Three different atoms in a one-dimensional trap

Atoms A, B and C of masses 4, 1 and 1 move on a continuous line, each in a harmonic trap with ħ = ω = 1. Pairs repel by gδ(x − x′), with g(AB) = 2, g(AC) = 5 and g(BC) = 2. E is the lowest level of odd parity of the internal motion, without the centre of mass's ½.

Bounds are rounded outwards (lower ones down, upper ones up). Gaps come from the printed numbers.

In mass-scaled coordinates this is a plane oscillator, where a pair of reduced mass μ makes a δ line of strength γ = g√μ: 2√(4/5) = 1.7889 for AB, 5√(4/5) = 4.4721 for AC and 2√(1/2) = 1.4142 for BC. Each ordering fills a wedge of angle φ, with cos²φ = (4/5) × (4/5)/4² = 1/25 (78.463°) for BAC, cos²φ = (4/5) × (1/2)/1² = 2/5 (50.768°) for ABC and cos²φ = (4/5) × (1/2)/1² = 2/5 (50.768°) for ACB. Free levels are 2, 2, 4, 4, 4, 4, 6, 6, …, and hard cores on all three pairs give 1 + 180°/78.463° in BAC, so 2 ≤ E ≤ 3.295.

In the free states with (1, 0) and (0, 1) quanta along and across AB, √π V = 1.7889 × [[1, 0], [0, 0]] + 4.4721 × [[1/25, 0.1960], [0.1960, 24/25]] + 1.4142 × [[2/5, −0.4899], [−0.4899, 3/5]] ≈ [[2.533, 0.184], [0.184, 5.142]], with eigenvalues 2.520 and 5.155, so first order estimates 2 + 2.520/√π = 3.422, beyond even the hard-core value.

Weinstein weakens each line by letting it act on only n Hermite modes. With G their free resolvent, each negative eigenvalue of 1/γ + G(ε) is a level lifted above ε. Take ε = 2.8 and the mode x exp(−x²/2), which leaves 1.3 for the motion across. On one line G = Γ(−0.4)/2Γ(0.1) = −0.19567. Between lines whose directions differ by θ, √π G = Σⱼ C(2j, j) 4⁻ʲ cos²ʲ⁻¹θ (cos²θ − 2j sin²θ)/(2j + 2 − ε):
AB and AC, θ = 78.463°: √(1/25) × [−1/0.8 − (47/50)/1.2 − (57/1000)/3.2 − 0.00286/5.2 − 0.000134/7.2 + …], so the whole series gives G = −0.23151
AB and BC, θ = 50.768°: √(2/5) × [−1/0.8 − (2/5)/1.2 − (3/10)/3.2 − (4/25)/5.2 − (77/1000)/7.2 + …], so G = −0.61539
AC and BC, θ = 180° − 50.768°: −√(2/5) × [−1/0.8 − (2/5)/1.2 − (3/10)/3.2 − (4/25)/5.2 − (77/1000)/7.2 + …], so G = 0.61539.
On AB, AC and BC, 1/γ + G = [[0.55902 − 0.19567, −0.23151, −0.61539], [−0.23151, 0.22361 − 0.19567, 0.61539], [−0.61539, 0.61539, 0.70711 − 0.19567]], with eigenvalues −0.439, −0.0083 and 1.35. Of two free levels under 2.8, none can stay, so E ≥ 2.8. At 2.85, [[0.417, −0.227, −0.595], [−0.227, 0.081, 0.595], [−0.595, 0.595, 0.565]] lifts one of two, too few.

Rayleigh–Ritz with polynomials in each wedge's polar coordinates gives upper bounds. Gaps are relative to the shift from 2, about 0.813.
n | trial functions | lower | upper | gap | time
1 | 6 | 2.80 | 3.00 | 25% | 90 ms
2 | 18 | 2.8120 | 2.8155 | 0.43% | 0.10 s
4 | 60 | 2.812609 | 2.812698 | 0.011% | 0.13 s
8 | 126 | 2.812680 | 2.812695 | 0.0018% | 0.18 s
16 | 270 | 2.8126919 | 2.8126942 | 0.00028% | 0.37 s
32 | 432 | 2.81269376 | 2.81269417 | 5.0×10⁻⁵% | 0.90 s
So 2.81269376 ≤ E ≤ 2.81269417. Eight modes give 2.207 without AB (whose trial ⟨V⟩ is 0.282), 2.179 without AC (whose trial ⟨V⟩ is 0.061) and 2.474 without BC (whose trial ⟨V⟩ is 0.038).

The same methods enclose the other low levels of this symmetry.
level | free | bounds (lower at n = 8) | all cores hard
second | 2 | [3.243023, 3.243085] | 1 + 180°/50.768° ≈ 4.546 in ABC
third | 4 | [4.257393, 4.257396] | 1 + 180°/50.768° ≈ 4.546 in ACB
fourth | 4 | [4.745223, 4.745267] | 3 + 180°/78.463° ≈ 5.294 in BAC
fifth | 4 | [5.062805, 5.062821] | 1 + 360°/78.463° ≈ 5.588 in BAC
sixth | 4 | [5.15240, 5.15263] | 3 + 180°/50.768° ≈ 6.546 in ABC

Scaling all couplings:
g(AB), g(AC), g(BC) | lower at n = 16 | upper
0.2, 0.5, 0.2 | 2.1346321 | 2.1346322
1, 2.5, 1 | 2.5370401 | 2.5370410
4, 10, 4 | 3.0334648 | 3.0334690
20, 50, 20 | 3.2413071 | 3.2413145